Error bounds on the number of promoted electrons in dichlorine

Dichlorine, Cl₂, has a bond of 2.01 Å along z. Ĥ is the Coulomb Hamiltonian of 12 electrons (22 more are frozen) in 9 orbitals: 4σu² 5σg² 2πu⁴ 2πg⁴ of Hartree–Fock (RHF) in cc-pVTZ, and the span of their 3 most occupied MP2 natural virtuals. Its rounded integrals define a finite-basis problem, not the continuum one. Energies are in mEh, with totals counted from E(RHF) = −918.998 Eh. The Fock levels are 4σu −1017, 5σg −593, 2πu −566, 2πg −445, 5σu 108 and 3πu 556. Percentages are uncertified weights of vectors in excitations i → a of the RHF determinant (only the largest are listed).

ψ is the lowest of 362 ¹Ag states (in D₂h), and A is the number of promoted electrons, the total occupation of the orbitals that RHF leaves empty. Operators are projected on these states. Enclose ⟨A⟩ in ψ from the means E, a and standard deviations σ, Δ of Ĥ, A in trial states φ: the normalized Møller–Plesset wavefunctions through a given order. A sharp floor under the second level may be used. Bounds are rounded outwards. Widths are taken from the printed bounds; other table entries, intermediate steps and diagnostics use unrounded values.

As an exception, ratios quoted in the text come from the printed numbers. Bounds on sin θ are rounded up, and the worst-case cos θ down.

The one-electron matrix of A has the rounded eigenvalues 0 (×6), 1 (×3). Filling the unrounded ones from either end with 6 pairs gives A₋ = 0 ≤ A ≤ A₊ = 6. The determinant is an eigenstate of A, with Δ = 0, and its σ² = 306² is 31% 5σg 2πg → 5σu 3πu, 16% 5σg² → 5σu² and 13% 2πg² → 3πu². The second ¹Ag level (84% 2πg² → 5σu²), rounded down, is β = 351. A verified Cholesky factorization of Ĥ − β plus a rank-one term proves that only ψ lies below it (this step needs the whole matrix, and is not timed below).

Write ψ = φ cos θ + χ sin θ, with χ ⊥ φ. Any admixture of levels above β adds to the spread of φ's energy, so (Temple, Eckart) tan θ ≤ σ/(β − E), which for order 1 is 92.45/(351 + 55.6): at worst, sin θ = 0.2218 and cos θ = 0.9750. If B ⪰ 0 has mean b in φ, Cauchy–Schwarz gives ⟨B⟩ ≥ ⟨ψ|B|φ⟩²/b ≥ (b cos θ − Δ sin θ)²/b for a positive bracket (Weinhold). Here a = 0.056 and Δ = 0.3298. For B = A the bracket is 0.056×0.9750 − 0.3298×0.2218 = −0.019, which adds nothing to A₋. For B = 6 − A the bracket is 5.944×0.9750 − 0.3298×0.2218 = 5.722, so ⟨A⟩ ≤ 6 − 5.722²/5.944 ≈ 0.5.

The same steps for each trial state, with the milliseconds taken to find it, give:
φ | dimension | ms | E | σ | a | Δ | sin θ ≤ | lower | upper
RHF | 1 | <0.1 | 0.0 | 306 | 0.000 | 0 | 0.657 | A₋ | 2.59
order 1 | 34 | 0.2 | −55.6 | 92.5 | 0.056 | 0.330 | 0.222 | A₋ | 0.49
order 2 | 249 | 0.3 | −59.6 | 27.0 | 0.074 | 0.382 | 0.0657 | 0.03 | 0.15
order 3 | 362 | 0.3 | −60.0 | 9.22 | 0.082 | 0.401 | 0.0225 | 0.064 | 0.103
order 4 | 362 | 0.4 | −60.1 | 3.29 | 0.084 | 0.405 | 0.00800 | 0.077 | 0.091
order 6 | 362 | 0.5 | −60.1 | 0.506 | 0.0844 | 0.407 | 0.00124 | 0.0833 | 0.0854
order 8 | 362 | 0.8 | −60.1 | 0.0870 | 0.08446 | 0.407 | 0.000212 | 0.08428 | 0.08463

Every other configuration has A ≥ 1, so the RHF determinant has a weight of at least 0.91537 in ψ. The width at order 8 is 0.41% of 0.0845, the distance from RHF's 0 to the uncertified true 0.0845.

Diagonalization (uncertified) gives E₀ = −60.06 and ⟨A⟩ = 0.084475, and locates the slack. For some of the trial states, the table compares the bound on sin θ that an exact E₀ would allow with the true value, and then shows what the error χ is made of and how much it changes ⟨A⟩:
φ | E − E₀ | Eckart's √((E − E₀)/(β − E₀)) | true sin θ | χ | cosine of χ and (A − a)φ | linear term, sin 2θ ⟨χ, Aφ⟩ | ⟨A⟩ − a
order 1 | 4.5 | 0.11 | 0.058 | 48% doubles | 0.56 | 0.021 | 0.029
order 2 | 0.41 | 0.032 | 0.019 | 62% doubles | 0.65 | 0.0092 | 0.010
order 3 | 0.053 | 0.012 | 0.0069 | 60% doubles | 0.44 | 0.0024 | 0.0026
order 4 | 0.0076 | 0.0044 | 0.0027 | 66% doubles | 0.38 | 0.00084 | 0.00085
order 6 | 0.00021 | 0.00071 | 0.00046 | 71% doubles | 0.29 | 0.00011 | 0.00011

At order 2, the bound on sin θ is 3.5 times the truth: it allows for an error only 411 above E₀, while the root-mean-square excitation is 1450.

With order 8's sin θ ≤ 0.000212, other observables are bounded too:
observable | range | RHF | a | Δ | lower | upper
quadrupole moment Θ_zz, ½Σq(3z² − r²) over all charges q, about the centre of nuclear charge (in ea₀²) | [−19.6, 19.6] | 2.5115 | 2.8930 | 7.06 | 2.8900 | 2.8961
occupation of 5σu, the number of electrons in that orbital | [0, 2] | 0 | 0.05177 | 0.292 | 0.05164 | 0.05189

Varying Cl–Cl, with new orbitals, order 8 gives:
Cl–Cl | β − E | σ | sin θ ≤ | range | a | Δ | lower | upper
1.70 Å | 654 | 0.0442 | 6.77×10⁻⁵ | [0, 6] | 0.065337 | 0.361 | 0.065288 | 0.065387
2.01 Å | 411 | 0.0870 | 0.000212 | [0, 6] | 0.08446 | 0.407 | 0.08428 | 0.08463
2.40 Å | 199 | 0.235 | 0.00118 | [0, 6] | 0.1564 | 0.542 | 0.1551 | 0.1578
2.70 Å | 107 | 0.624 | 0.00583 | [0, 6] | 0.278 | 0.697 | 0.269 | 0.286
3.20 Å | 38 | 4.06 | 0.106 | [0, 6] | 0.55 | 0.897 | 0.36 | 0.80

So ⟨A⟩ rises at each step from 1.70 Å to 3.20 Å.